Weighted clusters for the spin-1 XY model with single-ion anisotropy on the hyperoctagon lattice, Δ = 0, D = −0.5

Spins 1 sit on the infinite hyperoctagon lattice (the cubic three-coordinated net (10,3)-a). Its 3D cell has four sites (A1 to A4), and A3(0,1,0) is A3 shifted by (0,1,0) cells. Each cell's six bonds are equivalent, with J = 1: A1–A2, A1–A3(0,1,0), A1–A4(0,0,−1), A2–A3, A2–A4, A3–A4(1,0,0).
H = Σ J (SˣᵢSˣⱼ + SʸᵢSʸⱼ + Δ SᶻᵢSᶻⱼ) + D Σ (Sᶻᵢ)² counts each bond once, with Δ = 0, D = −0.5 and ħ = 1. Bound the ground-state energy per site, e.

Bounds are rounded outwards (lower ones down, upper ones up), and the levels in the term-by-term sum down; a tiny safety margin can shift even round values. Gaps and percentages come from the printed numbers.

Let t be the mean of ⟨SˣSˣ + SʸSʸ⟩ over the bonds, z that of ⟨SᶻSᶻ⟩ over the bonds and q that of ⟨(Sᶻ)²⟩ over the sites. Then e = 1.5 t − 0.5 q. One bond splits by its total Sᶻ, with levels ±√2, 0, −1, 1, 0. (Sᶻ)² is 0 or 1. Term by term, e ≥ −(3/2) × 1.4143 − 0.5 > −2.6215.

Any state bounds e from above. These repeat a unit along the given cell vectors, perhaps with commuting or disjoint gates on top, so that interval arithmetic can evaluate them on the infinite lattice.
optimized unit | repeated by | e ≤
eight unentangled spins | (1,1,0) (1,0,1) (0,1,1) | −1.7604
one 10-site and one 6-site cluster | (2,2,0) (1,0,1) (0,1,1) | −1.8080
one 10-site and one 6-site cluster joined by two 3-site and five 2-site gates | (2,2,0) (1,0,1) (0,1,1) | −1.8350

For Anderson's cluster bound, spread one cell's total couplings, 6 for t, 0 for z and −2 for q, over the matching terms in a cluster, to make an operator W. Averaged over its symmetry copies, ⟨W⟩ = 4e in the ground state, so e ≥ λ/4 for its lowest eigenvalue λ. The weights can be tuned, and other terms added with weights that cancel over equivalent places, since neither changes that average. These are five of 13 clusters tried with tuned weights, each the best trade-off of bound and simplicity in its size range, except IV, picked as a weaker contrast:
I, A1 with its three neighbours: A1, A2, A3(0,1,0), A4(0,0,−1)
II, A1 with two of its three neighbours and two further sites: A1, A3(0,1,0), A4(0,0,−1), A2(0,1,0), A2(0,0,−1)
III, a bond with its four neighbours: A1, A2, A3, A4, A3(0,1,0), A4(0,0,−1)
IV, A1 with two of its three neighbours and four further sites: A1, A3(0,1,0), A4(0,0,−1), A2(0,1,0), A2(0,0,−1), A3(0,0,−1), A4(0,1,0)
V, A1 with its three neighbours and four further sites: A1, A2, A3(0,1,0), A4(0,0,−1), A2(0,1,0), A2(0,0,−1), A3, A4

The table has certified lower bounds on e, with the number of free weights in brackets. The gap is from a row's best bound to the best trial state's energy, relative to 1.5017, that state's depth below the infinite-temperature energy −1/3.
cluster | sites | bonds | equal weights | tuned weights | added pair terms | added three-site terms | gap | seconds
I | 4 | 3 | −1.9712 | −1.9706 (1) | none free | none free | 9.0% | 0.3
II | 5 | 4 | −2.0027 | −1.9769 (4) | −1.9766 (8) | −1.9765 (22) | 9.4% | 0.6
III | 6 | 5 | −1.9350 | −1.9136 (3) | −1.9129 (7) | −1.9129 (16) | 5.2% | 2
IV | 7 | 6 | −1.9766 | −1.9524 (7) | −1.9524 (21) | −1.9523 (91) | 7.8% | 5
V | 8 | 7 | −1.9412 | −1.9008 (10) | −1.8900 (31) | not run | 3.7% | 7
On V, tuned weights close 38% of the gap from −1.9412 and added pair terms 10%. The 6 sites of III beat the 7 of IV by 0.0394.

Number the sites of III from 1 to 6. Each row's terms share its weight evenly.
for | terms | equal weight | mean in a ground state of that W | tuned weight
t | 1–2 | 1.2 | −0.995 | 4.2
t | 1–5, 1–6, 2–3, 2–4 | 4.8 | −1.149 | 1.8
z | 1–2 | 0 | −0.091 | −2.2
z | 1–5, 1–6, 2–3, 2–4 | 0 | −0.191 | 2.2
q | 1, 2 | −2/3 | 0.521 | −1.6
q | 3, 4, 5, 6 | −4/3 | 0.514 | −0.4
Equal weights let t be −1.149 on 1–5 but −0.995 on the equivalent 1–2. Tuning gives these two terms the weights 0.45 and 4.2, and both means become −1.101 in a mixture of the tuned W's lowest states. For total Sᶻ = 0, 1, 2, 3, 4, W's lowest levels are −7.6543, −7.6360, −7.5734, −7.2742, −6.4013, and no other sector goes below the least of them. With these rounded weights, interval Cholesky factorization proves W ≥ −7.6544, so e ≥ −1.9136.

That optimum still tells apart operators that the lattice makes equivalent. Added terms equalize the set below, the best of up to four tried, using one of the four further free weights.
added terms | mean beforehand | weight
SˣSˣ + SʸSʸ on 1–3, 1–4, 2–5, 2–6 | 1.030 | −0.6
SˣSˣ + SʸSʸ on 3–4, 5–6 | 1.043 | 0.6
The six earlier weights are now 2, 4, 0, 0, −0.9, −1.1. With this rounding, W ≥ −7.6518, so e ≥ −1.9130, a gain of 0.0006. The table's −1.9129 comes from a separate certificate, with all seven free weights tuned to seven decimals.

The best lower bound is the table's entry for V with added pair terms, whose certificate isn't printed. So −1.8900 ≤ e ≤ −1.8350, which is 0.0746 to 0.1296 below the unentangled state's −1.7604. Diagonalizing 8 sites with periods (1,1,0) (1,0,1) (0,1,1) gives an uncertified −1.8910, which the lower bound rules out for the infinite lattice.
uncertified mean | optimum of cluster V | best trial state | difference × coefficient in e
t | −1.0851 | −1.0458 | 0.0590
z | −0.1361 | −0.1090 | 0.0000
q | 0.5248 | 0.5327 | −0.0040
The last column adds up to 0.0550, which is cluster V's gap.

Retuning cluster III, without added terms, at other values of D gives these bounds, beside its uncertified means:
D | e ≥ | t | z | q
−1.1 | −2.2435 | −1.07 | −0.17 | 0.58
−0.9 | −2.1301 | −1.08 | −0.16 | 0.56
−0.7 | −2.0201 | −1.09 | −0.16 | 0.54
−0.3 | −1.8106 | −1.11 | −0.14 | 0.51
−0.1 | −1.7111 | −1.11 | −0.14 | 0.49
0.3 | −1.5224 | −1.11 | −0.12 | 0.45
Used as a trial state at another D, the original ground state has energy e + (q)(D + 0.5), which can't be below that row's bound. Since e ≤ −1.8350, D = 0.3 gives q ≥ (−1.5224 + 1.8350)/0.8 ≥ 0.390 and D = −1.1 gives q ≤ (−2.2435 + 1.8350)/(−0.6) ≤ 0.681.